A lower bound worked in full for HNSi⁺, (3e, 4o)

The model geometry is linear, with these bond lengths in Å: Si–N 1.66; N–H 1.03. H is the Coulomb Hamiltonian of 3 electrons in the 4 natural orbitals of a ²B₁ CASSCF/cc-pVDZ solution, with 9 inner orbitals (7 a₁, 1 b₁, 1 b₂) kept full.

Orbitals (C2v labels; main atomic weights):
1 (b₂): π(Si–N); N 2p 80%, Si 3p 18%
2 (b₁): N 2pπ
3 (b₂): π*(Si–N); Si 3p 60%, N 2p 18%, non-valence 22%
4 (b₁): π*(Si–N); Si 3p 57%, N 2p 10%, non-valence 33%

With E_pq = Σ_σ a†_pσ a_qσ, and leaving out the constant energy of the nuclei and inner orbitals, H = Σ h_pq E_pq + ½ Σ (pq|rs)(E_pq E_rs − δ_qr E_ps). The integrals below, rounded to whole millihartrees (mEh), define this finite model, whose lower bounds say nothing about the continuum. Those not related to them by permutation symmetry are zero.
h₁₁ = −1767, h₂₂ = −1818, h₃₃ = −1168, h₄₄ = −1086, h₁₃ = 303, h₂₄ = 246
(11|11) = 550, (22|22) = 608, (33|33) = 463, (44|44) = 455, (11|22) = 524, (11|33) = 478, (11|44) = 439, (22|33) = 457, (22|44) = 489, (33|44) = 419
(12|12) = 26, (13|13) = 138, (14|14) = 13, (23|23) = 14, (24|24) = 127, (34|34) = 19
(11|13) = −150, (11|24) = −124, (12|14) = −7, (12|23) = −11, (12|34) = 18, (13|22) = −152, (13|24) = 106, (13|33) = −100, (13|44) = −87, (14|23) = 13, (14|34) = −2, (22|24) = −162, (23|34) = −5, (24|33) = −91, (24|44) = −93

Enclose its lowest doublet energy E by a trial state and a certificate short enough to check.

Energy bounds are rounded outwards (lower ones down, upper ones up), and floors on eigenvalues and the certificate's constant are rounded down. Gaps come from the printed energies.

The determinant Φ with occupations |2100⟩ has E₀ = 2h₁₁ + h₂₂ + (11|11) + 2(11|22) − (12|12) = −3780. These orthogonal functions have its spin:
E₃₁²Φ/2, with coupling to Φ (13|13) = 138, lies −2h₁₁ + 2h₃₃ − (11|11) + (33|33) − 2(11|22) + 2(22|33) + (12|12) − (23|23) = 989 above it
E₃₁E₄₂Φ, with squared norm 2 and coupling to Φ 2(13|24) − (14|23) = 199
E₃₂E₂₁Φ, with squared norm 2 and coupling to Φ h₁₃ + (11|13) + (12|23) + (13|22) = −10
On Φ and these, H − E₀ has the lower triangle [0; 138, 989; 199, 194, 2434; −10, 73, 40, 836]. The coefficients 1, −0.12, −0.07, 0.02 give E ≤ −3780 − 32.0806/1.025 ≤ −3811.29. Full CI, which is numerically exact, gives E ≤ −3812.403, so the correlation energy E₀ − E is 32.403 mEh.

On 3 electrons, H is a sum over pairs of K = (h + h′)/2 + v, where h and h′ act on the pair's two electrons and v is their repulsion. A doublet has on average 1.5 singlet and 1.5 triplet pairs. Each costs at least K's lowest eigenvalue for its spin (the D condition). The normalized pair 11 has 2×(−1767)/2 + 550 = −1217.0, and 12 has (−1767 − 1818)/2 + 524 ± 26. Here are K's blocks, as rounded lower triangles, each with a floor on its eigenvalues that was proved by exact elimination.
Singlet 11, 13, 22, 24, 33, 44: [−1217.0; 2.1, −851.5; 26.0, −15.6, −1210.0; −9.9, 31.0, −55.2, −836.0; 138.0, 72.8, 14.0, −7.1, −705.0; 13.0, −2.8, 127.0, 42.4, 19.0, −631.0] ≥ −1268.0
Singlet 12, 14, 23, 34: [−1242.5; −8.0, −974.5; −11.5, 124.0, −1022.0; 119.0, 62.5, 27.0, −689.0] ≥ −1268.8
Triplet 12, 14, 23, 34: [−1294.5; 6.0, −1000.5; −10.5, −88.0, −1050.0; 93.0, 66.5, −37.0, −727.0] ≥ −1309.6
Triplet 13, 24: [−1127.5; 5.0, −1090.0] ≥ −1128.2
So E ≥ −1.5×1268.8 − 1.5×1309.6 = −3867.6, a gap of 170% of the correlation energy.

Holes give the Q condition. The full shell has the Fock elements F₁₁ = −1767 + 550 + 2×524 − 26 + 2×478 − 138 + 2×439 − 13 = 1488, F₂₂ = −1818 + 608 + 2×524 − 26 + 2×457 − 14 + 2×489 − 127 = 1563, F₃₃ = −1168 + 463 + 2×478 − 138 + 2×457 − 14 + 2×419 − 19 = 1832, F₄₄ = −1086 + 455 + 2×439 − 13 + 2×489 − 127 + 2×419 − 19 = 1904, F₁₃ = −412 and F₂₄ = −427, and the energy tr(h + F) = 948. Its 5 holes have −F for h and the same repulsion, and form 4 singlet and 6 triplet pairs.
Singlet 11, 13, 22, 24, 33, 44: [−194.0; −66.5, −214.0; 26.0, −15.6, −173.5; −9.9, 31.0, −78.1, −250.8; 138.0, 4.2, 14.0, −7.1, −453.0; 13.0, −2.8, 127.0, 19.4, 19.0, −497.0] ≥ −551.3
Singlet 12, 14, 23, 34: [−212.8; −24.3, −396.0; −60.0, 124.0, −377.8; 119.0, 14.0, 10.8, −496.0] ≥ −545.4
Triplet 12, 14, 23, 34: [−264.8; −10.3, −422.0; 38.0, −88.0, −405.8; 93.0, 18.0, −20.8, −534.0] ≥ −569.2
Triplet 13, 24: [−490.0; 5.0, −504.8] ≥ −506.4
So E ≥ 948 − 4×551.3 − 6×569.2 = −4672.4, a gap of 2654%.

Subtracting squares first does better. Let γ_pq = ⟨E_pq⟩ and Γ_pq,rs = Σ_στ ⟨a†_pσ a†_qτ a_sτ a_rσ⟩ = Γ_qp,sr = Γ_rs,pq in a real state, so that ⟨H⟩ = Σ h_pq γ_pq + ½ Σ (pr|qs) Γ_pq,rs. ‖B‖² is ⟨B†B⟩ summed over any spin components, P†_pq = a†_p↑a†_q↓ + a†_q↑a†_p↓ (one term if p = q), and σ_pq = a†_p σ a_q with Pauli's matrices.
s₁ = ‖E₁₃ + 0.74E₂₄ + 0.19E₃₁ + 0.18E₄₂‖² = 0.0361γ₁₁ + 0.0324γ₂₂ + γ₃₃ + 0.5476γ₄₄ + 1.0361Γ₁₃,₃₁ + 0.58Γ₂₄,₄₂ + 0.38Γ₁₁,₃₃ + 0.6412Γ₁₂,₃₄ + 1.5484Γ₁₄,₃₂ + 0.2664Γ₂₂,₄₄
s₂ = ‖P†₂₂ + 0.75P†₁₁ − 0.13P†₁₃ + 0.09P†₄₄‖² = 1.6044 − 0.5794γ₁₁ − γ₂₂ − 0.0169γ₃₃ − 0.0081γ₄₄ + 0.195γ₁₃ + 0.28125Γ₁₁,₁₁ + 0.0169Γ₁₃,₁₃ + 0.0169Γ₁₃,₃₁ + 0.5Γ₂₂,₂₂ + 0.00405Γ₄₄,₄₄ − 0.195Γ₁₁,₁₃ + 0.75Γ₁₁,₂₂ + 0.0675Γ₁₁,₄₄ − 0.26Γ₁₃,₂₂ − 0.0234Γ₁₃,₄₄ + 0.09Γ₂₂,₄₄
s₃ = ‖σ₄₄ − 0.89σ₂₄ + 0.74σ₃₃ − 0.35σ₁₃‖² = 2.0103γ₃₃ + 5.3763γ₄₄ − 0.245Γ₁₃,₁₃ − 0.1225Γ₁₃,₃₁ − 1.5842Γ₂₄,₂₄ − 0.7921Γ₂₄,₄₂ − 1.6428Γ₃₃,₃₃ − 1.48Γ₃₄,₃₄ − 2.96Γ₃₄,₄₃ − 3Γ₄₄,₄₄ + 1.554Γ₁₃,₃₃ − 1.246Γ₁₄,₂₃ − 0.623Γ₁₄,₃₂ + 0.7Γ₁₄,₃₄ + 1.4Γ₁₄,₄₃ + 2.6344Γ₂₃,₃₄ + 1.3172Γ₂₃,₄₃ + 5.34Γ₂₄,₄₄
s₄ = ‖E₂₄ − 0.3E₂₂ + 0.13E₃₁ + 0.37‖² = 0.1369 + 0.0169γ₁₁ − 0.132γ₂₂ + γ₄₄ + 0.0962γ₁₃ + 0.14γ₂₄ + 0.0169Γ₁₃,₃₁ + 0.09Γ₂₂,₂₂ + Γ₂₄,₄₂ − 0.078Γ₁₂,₃₂ + 0.26Γ₁₂,₃₄ − 0.6Γ₂₂,₂₄
s₅ = ‖E₂₃ + 0.67E₁₄ − 0.25E₁₂ − 0.22E₂₁‖² = 0.0484γ₁₁ + 0.0625γ₂₂ + γ₃₃ + 0.4489γ₄₄ − 0.44γ₁₃ − 0.335γ₂₄ + 0.1109Γ₁₂,₂₁ + 0.4489Γ₁₄,₄₁ + Γ₂₃,₃₂ + 0.11Γ₁₁,₂₂ − 0.2948Γ₁₁,₂₄ − 0.44Γ₁₂,₂₃ − 0.335Γ₁₂,₄₁ − 0.5Γ₁₃,₂₂ + 1.34Γ₁₃,₄₂

In ⟨H⟩ − 216.1s₁ − 25.8s₂ − 25.1s₃ − 52.4s₄ − 21s₅, these coefficients change:
constant: −1.6044×25.8 − 0.1369×52.4 ≥ −48.57
γ₁₁: −1767 − 0.0361×216.1 + 0.5794×25.8 − 0.0169×52.4 − 0.0484×21 ≈ −1761.75
γ₂₂: −1818 − 0.0324×216.1 + 25.8 + 0.132×52.4 − 0.0625×21 ≈ −1793.6
γ₃₃: −1168 − 216.1 + 0.0169×25.8 − 2.0103×25.1 − 21 ≈ −1455.12
γ₄₄: −1086 − 0.5476×216.1 + 0.0081×25.8 − 5.3763×25.1 − 52.4 − 0.4489×21 ≈ −1400.9
γ₁₃: 606 − 0.195×25.8 − 0.0962×52.4 + 0.44×21 ≈ 605.17
γ₂₄: 492 − 0.14×52.4 + 0.335×21 ≈ 491.7
Γ₁₁,₁₁: 275 − 0.28125×25.8 ≈ 267.74
Γ₁₂,₂₁: 26 − 0.1109×21 ≈ 23.67
Γ₁₃,₁₃: 478 − 0.0169×25.8 + 0.245×25.1 ≈ 483.71
Γ₁₃,₃₁: 138 − 1.0361×216.1 − 0.0169×25.8 + 0.1225×25.1 − 0.0169×52.4 ≈ −84.15
Γ₁₄,₄₁: 13 − 0.4489×21 ≈ 3.57
Γ₂₂,₂₂: 304 − 0.5×25.8 − 0.09×52.4 ≈ 286.38
Γ₂₃,₃₂: 14 − 21 = −7
Γ₂₄,₂₄: 489 + 1.5842×25.1 ≈ 528.76
Γ₂₄,₄₂: 127 − 0.58×216.1 + 0.7921×25.1 − 52.4 ≈ −30.86
Γ₃₃,₃₃: 231.5 + 1.6428×25.1 ≈ 272.73
Γ₃₄,₃₄: 419 + 1.48×25.1 ≈ 456.15
Γ₃₄,₄₃: 19 + 2.96×25.1 ≈ 93.3
Γ₄₄,₄₄: 227.5 − 0.00405×25.8 + 3×25.1 ≈ 302.7
Γ₁₁,₁₃: −300 + 0.195×25.8 ≈ −294.97
Γ₁₁,₂₂: 26 − 0.75×25.8 − 0.11×21 = 4.34
Γ₁₁,₂₄: −14 + 0.2948×21 ≈ −7.81
Γ₁₁,₃₃: 138 − 0.38×216.1 ≈ 55.88
Γ₁₁,₄₄: 13 − 0.0675×25.8 ≈ 11.26
Γ₁₂,₂₃: −22 + 0.44×21 = −12.76
Γ₁₂,₃₂: −304 + 0.078×52.4 ≈ −299.91
Γ₁₂,₃₄: 212 − 0.6412×216.1 − 0.26×52.4 ≈ 59.81
Γ₁₂,₄₁: −14 + 0.335×21 ≈ −6.97
Γ₁₃,₂₂: −22 + 0.26×25.8 + 0.5×21 ≈ −4.79
Γ₁₃,₃₃: −200 − 1.554×25.1 ≈ −239.01
Γ₁₃,₄₂: 26 − 1.34×21 = −2.14
Γ₁₃,₄₄: −4 + 0.0234×25.8 ≈ −3.4
Γ₁₄,₂₃: 36 + 1.246×25.1 ≈ 67.27
Γ₁₄,₃₂: 212 − 1.5484×216.1 + 0.623×25.1 ≈ −106.97
Γ₁₄,₃₄: −174 − 0.7×25.1 = −191.57
Γ₁₄,₄₃: −4 − 1.4×25.1 = −39.14
Γ₂₂,₂₄: −324 + 0.6×52.4 = −292.56
Γ₂₂,₄₄: 127 − 0.2664×216.1 − 0.09×25.8 ≈ 67.11
Γ₂₃,₃₄: −10 − 2.6344×25.1 ≈ −76.12
Γ₂₃,₄₃: −182 − 1.3172×25.1 ≈ −215.06
Γ₂₄,₄₄: −186 − 5.34×25.1 ≈ −320.03
Sharing each, unrounded, among its equal moments gives new integrals, and a new K.
Singlet 11, 13, 22, 24, 33, 44: [−1226.27; 5.38, −1208.87; 4.34, −3.39, −1220.83; −5.52, 16.93, −33.03, −1099.34; 55.88, 44.96, 14.00, −7.07, −909.65; 11.26, −2.40, 67.11, −52.46, 19.00, −795.51] ≥ −1236.27
Singlet 12, 14, 23, 34: [−1230.00; −4.56, −1138.75; −5.04, −19.85, −1174.36; 42.91, 35.94, −22.67, −878.57] ≥ −1236.27
Triplet 12, 14, 23, 34: [−1277.35; 2.41, −1145.90; −7.72, 87.12, −1160.36; 16.91, 75.08, −53.46, −1065.16] ≥ −1278.91
Triplet 13, 24: [−1040.58; 19.07, −1037.63] ≥ −1058.24
So E ≥ −48.57 − 1.5×1236.27 − 1.5×1278.91 = −3821.34, a gap of 28%, and with the short trial state −3821.34 ≤ E ≤ −3811.29.

What each square buys, with the weights optimized afresh each time:
square | E ≥ with those up to it | E ≥ with all but it
s₁ | −3846.2 | −3853.7
s₂ | −3830.3 | −3838.8
s₃ | −3823.2 | −3828.0
s₄ | −3822.6 | −3823.2
s₅ | −3821.2 | −3822.6

A semidefinite program over all squares of aa, a†a† and a†a (DQG) certifies −3816.61 (a gap of 13%, in 0.04 s). Adding T1 and T2′, the sums of two squares of cubic operators whose three-electron terms cancel, gives −3812.599 (a gap of 0.60%, in 0.1 s).